Two-electron density-matrix bounds for KO at 3.9 Å, (5e, 7o)

The bond is stretched from 2.30 to 3.9 Å. H is the Coulomb Hamiltonian of 5 electrons in the 7 natural orbitals of a ²B₂ CASSCF/def2-TZVP solution, with 11 inner orbitals (7 a₁, 2 b₁, 2 b₂) kept full. This finite model is defined by its integrals in double precision, and its lower bounds say nothing about the continuum.

Orbitals (C2v labels; main atomic weights; outer means beyond the valence shells):
1 (b₁): O 2pπ
2 (a₁): σ on O; O 2p 84%
3 (b₂): O 2pπ
4 (a₁): partly outer O pσ
5 (b₁), 6 (b₂): outer O pπ
7 (a₁): outer O d

The determinant Φ with occupations |2210000⟩ and unpaired spins up lies at −673.9287 hartree. E is H's lowest doublet eigenvalue, in millihartree (mEh) from there, and −E will be called the correlation energy. How closely does each positivity condition bound E, and what does it forbid?

Energy bounds are rounded outwards (lower ones down, upper ones up). The gaps and percentages that follow come from the printed numbers, and are rounded down where marked ≥.

⟨H⟩ is linear in the one- and two-electron density matrices (the moments), so its minimum under conditions that every state obeys is a lower bound, here certified in interval arithmetic. The minimizing moments are called the optimum. With annihilators a, occupations n = a†a and their total N, ⟨B†B⟩ ≥ 0 for any linear combination B of monomials aa (D), a†a† (Q) or a†a (G). For aaa (T1) or a†aa (T2), the three-electron terms cancel in ⟨B†B + BB†⟩ ≥ 0. With S_z = S = 1/2, the sum rules are ⟨X(N↑ − 3)⟩ = ⟨X(N↓ − 2)⟩ = ⟨XS₊⟩ = 0 for X = 1 or a†a. They fix 3 ↑↑, 6 ↑↓ and 1 ↓↓ electron pairs, and 6, 20 and 10 hole pairs. The 503 distinct moments fill blocks of these sizes.
operators | A₁ | A₂ | B₁ | B₂
D, Q, ΔS_z = 0 | 17 | 8 | 12 | 12
D, Q, ΔS_z = ±1 | 5 | 4 | 6 | 6
G, ΔS_z = 0 | 34 | 16 | 24 | 24
G, ΔS_z = ±1 | 17 | 8 | 12 | 12
T1, ΔS_z = ±1/2 | 39 | 36 | 36 | 36
T1, ΔS_z = ±3/2 | 7 | 12 | 8 | 8
T2, ΔS_z = ±1/2 | 138 | 108 | 122 | 122
T2, ΔS_z = ±3/2 | 39 | 36 | 36 | 36

H couples Φ by V = 175 mEh to a function with occupations |2012000⟩ that lies Δ = 1341 above it, so those two alone reach about Δ/2 − √(V² + Δ²/4) = −22. Full CI (124 ²B₂ functions) gives a state Ψ with the leading weights |2210000⟩ 0.962, |2012000⟩ 0.011, |1111100⟩ 0.010, |0210200⟩ 0.0048, |2101010⟩ 0.0045, |1200110⟩ 0.0038 and occupations 1.973, 1.961, 0.991, 0.039, 0.025, 0.009, 0.002. Another doublet lies only about 7.9 mEh higher, so an optimum may resemble a mixture of states more than Ψ. Ψ proves E ≤ −84.196 and is numerically exact, so a lower bound's gap to that is its own slack. Among cheaper upper bounds, CISD (38 functions) gives −81.4, CISDT (87 functions) gives −81.8 and CISDTQ (119 functions) gives −84.170, with excitations counted by orbital occupations.

In the ladder, Pauli caps each spin orbital at one electron. An eigenvalue is the least value of a condition's mean square over B with coefficients of norm 1, and the last column has those below −10⁻⁵ of the next two conditions, at each optimum.
conditions | E ≥ | gap | gap over −E | seconds | eigenvalues
D | −506 | 421.804 | 501% | 0.2 | Q −1.3, G −2.8
D+Pauli | −456 | 371.804 | 442% | 0.2 | Q −0.90, G −1.4
DQ | −381 | 296.804 | 353% | 0.3 | G −0.59, T1 −0.17
DG | −89.99 | 5.794 | 6.9% | 0.4 | Q −0.0088, T1 −0.0088
DQG | −89.32 | 5.124 | 6.1% | 0.6 | T1 −0.0039, T2 −0.0045
DQG+T1 | −87.39 | 3.194 | 3.8% | 1.2 | T2 −0.0016
DQG+T2 | −84.462 | 0.266 | 0.32% | 5.9 | T1 −0.00003
DQG+T1+T2 | −84.460 | 0.264 | 0.31% | 6.7 | –

D alone lets orbital 2 [σ on O] hold 2.31 electrons, and Pauli closes 12% of the D gap.

The D+Pauli optimum violates Q, for example on orbitals 1 [O 2pπ] and 2 [σ on O]. Take B₁ = a†₁↑a†₁↓ and B₂ = a†₂↑a†₂↓.
rounded mean of | Ψ | D+Pauli
B₁†B₁ = (1−n₁↑)(1−n₁↓) = 1 − n₁↑ − n₁↓ + n₁↑n₁↓ | 0.006 | 0.402
B₂†B₂ = (1−n₂↑)(1−n₂↓) = 1 − n₂↑ − n₂↓ + n₂↑n₂↓ | 0.011 | −0.007
B₁†B₂ = a₁↓a₁↑a†₂↑a†₂↓ = a†₂↑a†₂↓a₁↓a₁↑ | 0.002 | −1.079
The last column's −0.007 for B₂ is already impossible, and the cross term makes it worse. For B = B₁ + B₂, ⟨B†B⟩ = 0.402 − 0.007 − 2×1.079 = −1.763, against 0.021 in Ψ. In all, Q closes 20% of the D+Pauli gap. Imposing this 2×2 block alone gives E ≥ −443, or 17% of the gain from Q. All of Q on these 2 orbitals gives E ≥ −443, or 17% of that gain.

The DQ optimum violates G, for example on orbitals 1 [O 2pπ], 2 [σ on O], 4 [partly outer O pσ] and 5 [outer O pπ]. Take B₁ = a†₅↑a₁↑, B₂ = a†₄↓a₂↓ and B₃ = a†₂↑a₄↑.
rounded mean of | Ψ | DQ
B₁†B₁ = n₁↑(1−n₅↑) = n₁↑ − n₁↑n₅↑ | 0.986 | 0.926
B₂†B₂ = n₂↓(1−n₄↓) = n₂↓ − n₂↓n₄↓ | 0.979 | 0.919
B₃†B₃ = (1−n₂↑)n₄↑ = n₄↑ − n₂↑n₄↑ | 0.018 | 0.073
B₁†B₂ = a†₁↑a₅↑a†₄↓a₂↓ = −a†₁↑a†₄↓a₅↑a₂↓ | −0.009 | 0.000
B₁†B₃ = a†₁↑a₅↑a†₂↑a₄↑ = −a†₁↑a†₂↑a₅↑a₄↑ | 0.041 | 0.261
B₂†B₃ = a†₂↓a₄↓a†₂↑a₄↑ = a†₂↑a†₂↓a₄↓a₄↑ | −0.103 | −0.260
For B = B₁ − B₂ − 3B₃, the last column gives ⟨B†B⟩ = 0.926 + 0.919 + 9×0.073 − 2×0.000 − 6×0.261 − 6×0.260 = −0.624, against 1.281 in Ψ. In all, G closes 98% of the DQ gap. Imposing this 3×3 block alone gives E ≥ −365, or 5.5% of the gain from G. All of G on these 4 orbitals gives E ≥ −294, or 30% of that gain.

The DG optimum violates Q, for example on orbitals 1 [O 2pπ], 2 [σ on O] and 4 [partly outer O pσ]. Take B₁ = a†₄↑a†₄↓, B₂ = a†₂↑a†₂↓ and B₃ = a†₁↑a†₁↓.
rounded mean of | Ψ | DG
B₁†B₁ = (1−n₄↑)(1−n₄↓) = 1 − n₄↑ − n₄↓ + n₄↑n₄↓ | 0.9723 | 0.9723
B₂†B₂ = (1−n₂↑)(1−n₂↓) = 1 − n₂↑ − n₂↓ + n₂↑n₂↓ | 0.0115 | 0.0138
B₃†B₃ = (1−n₁↑)(1−n₁↓) = 1 − n₁↑ − n₁↓ + n₁↑n₁↓ | 0.0063 | 0.0068
B₁†B₂ = a₄↓a₄↑a†₂↑a†₂↓ = a†₂↑a†₂↓a₄↓a₄↑ | −0.1028 | −0.1165
B₁†B₃ = a₄↓a₄↑a†₁↑a†₁↓ = a†₁↑a†₁↓a₄↓a₄↑ | −0.0131 | −0.0297
B₂†B₃ = a₂↓a₂↑a†₁↑a†₁↓ = a†₁↑a†₁↓a₂↓a₂↑ | 0.0024 | −0.0010
For B = B₁ + 6B₂ + 3B₃, the last column gives ⟨B†B⟩ = 0.9723 + 36×0.0138 + 9×0.0068 − 12×0.1165 − 6×0.0297 − 36×0.0010 = −0.0819, against 0.2172 in Ψ. In all, Q closes 12% of the DG gap. Imposing this 3×3 block alone gives E ≥ −89.90, or 13% of the gain from Q. All of Q on these 3 orbitals gives E ≥ −89.89, or 15% of that gain.

The DQG optimum violates T1, for example on orbitals 1, 3 [O 2pπ] and 5, 6 [outer O pπ]. Take B₁ = a₆↑a₅↓a₃↓, B₂ = a₆↓a₆↑a₁↓ and B₃ = a₃↓a₃↑a₁↓ (braces are anticommutators).
rounded mean of | Ψ | DQG
{B₁†, B₁} = n₃↓n₅↓n₆↑ + (1−n₃↓)(1−n₅↓)(1−n₆↑) = 1 − n₃↓ − n₅↓ − n₆↑ + n₃↓n₅↓ + n₃↓n₆↑ + n₅↓n₆↑ | 0.9794 | 0.8049
{B₂†, B₂} = n₁↓n₆↑n₆↓ + (1−n₁↓)(1−n₆↑)(1−n₆↓) | 0.0115 | 0.1862
{B₃†, B₃} = n₁↓n₃↑n₃↓ + (1−n₁↓)(1−n₃↑)(1−n₃↓) | 0.0028 | 0.0027
{B₁†, B₂} = −[n₆↑ + (1−n₆↑)]a†₃↓a†₅↓a₆↓a₁↓ = −a†₃↓a†₅↓a₆↓a₁↓ | 0.0000 | −0.0013
{B₁†, B₃} = [n₃↓ + (1−n₃↓)]a†₅↓a†₆↑a₃↑a₁↓ = a†₅↓a†₆↑a₃↑a₁↓ | 0.0489 | 0.0463
{B₂†, B₃} = [n₁↓ + (1−n₁↓)]a†₆↑a†₆↓a₃↓a₃↑ = a†₆↑a†₆↓a₃↓a₃↑ | 0.0000 | −0.0158
For B = B₁ − B₂ − 13B₃, the last column gives ⟨B†B + BB†⟩ = 0.8049 + 0.1862 + 169×0.0027 + 2×0.0013 − 26×0.0463 − 26×0.0158 = −0.1646, against 0.1927 in Ψ. In all, T1 closes 38% of the DQG gap. Imposing this 3×3 block alone gains next to nothing. All of T1 on these 4 orbitals gives E ≥ −89.03, or 15% of the gain from T1.

The DQG optimum violates T2, for example on orbitals 1 [O 2pπ], 2 [σ on O], 3 [O 2pπ], 4 [partly outer O pσ] and 5 [outer O pπ]. Take B₁ = a†₂↑a₅↓a₃↓ and B₂ = a†₄↑a₃↓a₁↓.
rounded mean of | Ψ | DQG
{B₁†, B₁} = (1−n₂↑)n₃↓n₅↓ + n₂↑(1−n₃↓)(1−n₅↓) = n₂↑ − n₂↑n₃↓ − n₂↑n₅↓ + n₃↓n₅↓ | 0.9708 | 0.7982
{B₂†, B₂} = n₁↓n₃↓(1−n₄↑) + (1−n₁↓)(1−n₃↓)n₄↑ | 0.0039 | 0.0023
{B₁†, B₂} = −[n₃↓ + (1−n₃↓)]a†₄↑a†₅↓a₂↑a₁↓ = −a†₄↑a†₅↓a₂↑a₁↓ | 0.0566 | 0.0501
In the last column the cross term's size exceeds the Cauchy–Schwarz limit √(0.7982×0.0023) = 0.0428. For B = B₁ − 13B₂, ⟨B†B + BB†⟩ = 0.7982 + 169×0.0023 − 26×0.0501 = −0.1157, against 0.1583 in Ψ. In all, T2 closes 95% of the DQG gap. Imposing this 2×2 block alone gains next to nothing. All of T2 on these 5 orbitals gives E ≥ −88.78, or 11% of the gain from T2.

The DQG+T1 optimum violates T2, for example on orbitals 3 [O 2pπ] and 7 [outer O d]. For B = a†₇↓a₇↑a₃↓, {B†, B} = n₃↓n₇↑(1−n₇↓) + (1−n₃↓)(1−n₇↑)n₇↓ = n₇↓ + n₃↓n₇↑ − n₃↓n₇↓ − n₇↑n₇↓ has the mean 0.0001 in Ψ, but −0.0003 in that optimum. In all, T2 closes 92% of the DQG+T1 gap. Imposing this inequality alone gains next to nothing. All of T2 on these 2 orbitals gives E ≥ −87.36, or 1.0% of the gain from T2.

The optima's moments, here and above, are uncertified. In this selection, n with no arrow counts both spins, and S is an orbital's spin.
rounded mean of | Ψ | DQG+T1+T2 | DQG+T1 | DQG | DQ
n₁ | 1.973 | 1.971 | 1.891 | 1.795 | 1.723
n₂ | 1.961 | 1.960 | 1.955 | 1.953 | 1.846
n₃ | 0.991 | 0.992 | 1.073 | 1.168 | 1.058
n₄ | 0.039 | 0.039 | 0.042 | 0.043 | 0.148
n₅ | 0.025 | 0.026 | 0.025 | 0.025 | 0.137
n₆ | 0.009 | 0.009 | 0.011 | 0.014 | 0.084
n₇ | 0.002 | 0.002 | 0.002 | 0.002 | 0.004
a†₄↑a†₄↓a₂↓a₂↑ | −0.103 | −0.103 | −0.108 | −0.113 | −0.260
a†₅↑a†₅↓a₁↓a₁↑ | −0.070 | −0.071 | −0.071 | −0.068 | −0.231
a†₇↑a†₇↓a₁↓a₁↑ | −0.028 | −0.028 | −0.029 | −0.025 | −0.040
S₂·S₄ | −0.010 | −0.009 | −0.009 | −0.008 | −0.001
S₁·S₅ | −0.010 | −0.009 | −0.009 | −0.007 | 0.000

So −84.460 ≤ E ≤ −84.196. CISD provably holds at least 81.4/89.32 ≥ 91.1% of the correlation energy by DQG, and 81.4/84.460 ≥ 96.3% by DQG+T1+T2.